First hole band in a continuum model of twisted bilayer MoTe₂ at 2.5°

Take a moiré period of 8.1 nm and a mass of 0.6 mₑ, rounded so that a wave p = (h, j), in reciprocal vectors 60° apart, costs 51|p|² = 51(h² + hj + j²) meV. Summing over g = (1, 0), (−1, 1), (0, −1), and with illustrative couplings, one valley's holes see −22 Σ cos(g·r + 128°) in layer 1 and −22 Σ cos(g·r − 128°) in layer 2. Tunnelling out of layer 2 multiplies by −6 Σ exp(iq·r), over q = (−1/3, −1/3), (2/3, −1/3), (−1/3, 2/3). Bloch vector k has p = k + G + K in layer 1 and k + G − K in layer 2, with K = (1/3, 1/3). G is any reciprocal vector. With bands E₁(k) ≤ E₂(k) ≤ …, bound the first one's width W and the gap Δ = min E₂ − max E₁, and test whether the band is topological.

Bounds not marked as approximate are rounded outwards (lower ones down, upper ones up), scaled squared distances up and margins down. Percentages and bounds on W and Δ come from the printed numbers.

The potential is at least −65.4 and the tunnelling at most 18 in norm, so H ≥ 51|p|² − 83.4. Using that on the waves beyond a cutoff, in the Schur complement, gives a lower matrix to set against Ritz's. At Γ and ±K, combine each wave with its turns by 120°, which takes (1, 0) to (−1, 1), and by 240°, weighted by 1, ωᵐ and ω²ᵐ, with ω = exp(2πi/3). H conserves this rotation index m, and the waves with |p|² ≤ 1/3 give these small matrices:

k | m | layer: diagonal entry | size of coupling | lowest level ≤ | with more waves
Γ | 0 | 1: 17 − 22 cos 128° ≈ 30.545; 2: 17 − 22 cos 128° ≈ 30.545 | 12 | 18.55 | [14.33, 14.34]
Γ | 1 | 1: 17 − 22 cos 248° ≈ 25.241; 2: 17 − 22 cos 248° ≈ 25.241 | 6 | 19.25 | [12.23, 12.24]
Γ | 2 | 1: 17 − 22 cos 8° ≈ −4.786; 2: 17 − 22 cos 8° ≈ −4.786 | 6 | −10.78 | [−16.84, −16.83]
K | 0 | 1: 17 − 22 cos 128° ≈ 30.54; 2: 0 | 6√3 | −3.20 | [−17.94, −17.93]
K | 1 | 1: 17 − 22 cos 8° ≈ −4.786 | – | −4.78 | [−14.58, −14.57]
K | 2 | 1: 17 − 22 cos 248° ≈ 25.241 | – | 25.25 | [17.25, 17.26]

Inversion with the layers swapped gives −K the levels of K, with the same m. In the whole zone |k| ≤ 1/√3, and one lower matrix serves for all levels below −11 if the omitted waves lie higher:

waves | omitted waves at least | upper − lower for E₁ and E₂ at the corners
24 | 51(√(13/3) − 1/√3)² − 83.4 ≈ 32 | up to about 3.2
42 | 51(√(19/3) − 1/√3)² − 83.4 ≈ 108 | up to about 0.15
72 | 51(√(31/3) − 1/√3)² − 83.4 ≈ 271 | up to about 0.0016
108 | 51(√(49/3) − 1/√3)² − 83.4 ≈ 529 | up to about 5.0×10⁻⁶

The symmetry k → −k, the rotations and a mirror with complex conjugation leave 1/12 of the zone, a triangle with corners Γ = (0, 0), M = (1/2, 0) and K = (1/3, 1/3). Cut it into cells, and let μ ≤ E₁ be the lower matrix's least eigenvalue. For any point c, μ − 51|k − c|² is concave in k, so its least value at the corners bounds the whole cell. With rounded entries, four triangles give E₁ ≥ −18.77:

corners | μ there | c | 51 × squared distance to c | least difference
Γ, (1/4, 0), (1/6, 1/6) | −16.84, −17.14, −17.26 | (0.09, 0.09) | 1.24, 0.99, 0.90 | −18.16
(1/6, 1/6), (1/3, 1/12), K | −17.26, −17.35, −17.94 | (0.26, 0.26) | 1.34, 1.21, 0.83 | −18.77
(1/4, 0), M, (1/6, 1/6) | −17.14, −17.28, −17.26 | (0.33, 0.08) | 0.98, 1.11, 1.03 | −18.39
(1/3, 1/12), M, K | −17.35, −17.28, −17.94 | (0.4, 0.19) | 1.17, 1.39, 0.79 | −18.73

From above, freeze each cell's lowest state at its centre. Its energy is convex in k, so the corners prove E₁ ≤ −15.84:

corners | frozen state's energy there
Γ, (1/4, 0), (1/12, 1/12) | −15.92, −16.27, −16.83
(1/12, 1/12), (1/4, 0), (1/6, 1/6) | −16.59, −16.75, −16.87
(1/6, 1/6), M, K | −15.94, −15.84, −16.73
(1/4, 0), M, (1/6, 1/6) | −16.64, −15.84, −16.46

E₂ is bounded from below like E₁, after adding to the lower matrix a large multiple of the projector on the centre's lowest state, which has rank one. Conversely, E₁ ≤ −17.93912 at K, E₁ ≥ −16.83364 at Γ and E₂ ≤ −15.08077 at M, so Δ ≤ 1.75287 and W ≥ 1.10548. The slack is the distance to that, as a share of it. Now bisect the worst cell repeatedly, each half keeping its parent's bound if that is better. Here the corner values and distances aren't rounded.

triangles, at most | min E₁ ≥ | max E₁ ≤ | min E₂ ≥ | W ≤ | slack | time
4 | −18.70 | −15.84 | −16.27 | 2.86 | 159% | 0.3 s
16 | −17.98 | −16.72 | −15.15 | 1.26 | 14% | 1.3 s
64 | −17.93914 | −16.83362 | −15.08078 | 1.10552 | 0.0036% | 5.3 s

So 1.10548 ≤ W ≤ 1.10552 and 1.75284 ≤ Δ ≤ 1.75287 meV. The band is isolated, with Δ/W ≥ 1.5, and has m = 2, 0 and 0 at Γ, K and −K. Up to sign, their sum is the Chern number modulo 3, so it isn't zero.

As the bias (half of which is added to layer 1, and half taken from the last layer) varies from its 0 meV, these are the lowest state's m and the least margin by which it lies below the next:

bias | Γ | K | −K
0 | 2, by 4.8 | 0, by 3.3 | 0, by 3.3
5 | 2, by 6.8 | 0, by 8.2 | 1, by 1.4
15 | 2, by 15 | 0, by 17 | 1, by 10
40 | 2, by 32 | 0, by 42 | 1, by 30
80 | 2, by 33 | 0, by 52 | 1, by 33

So bands 1 and 2 touch at −K between 0 and 5.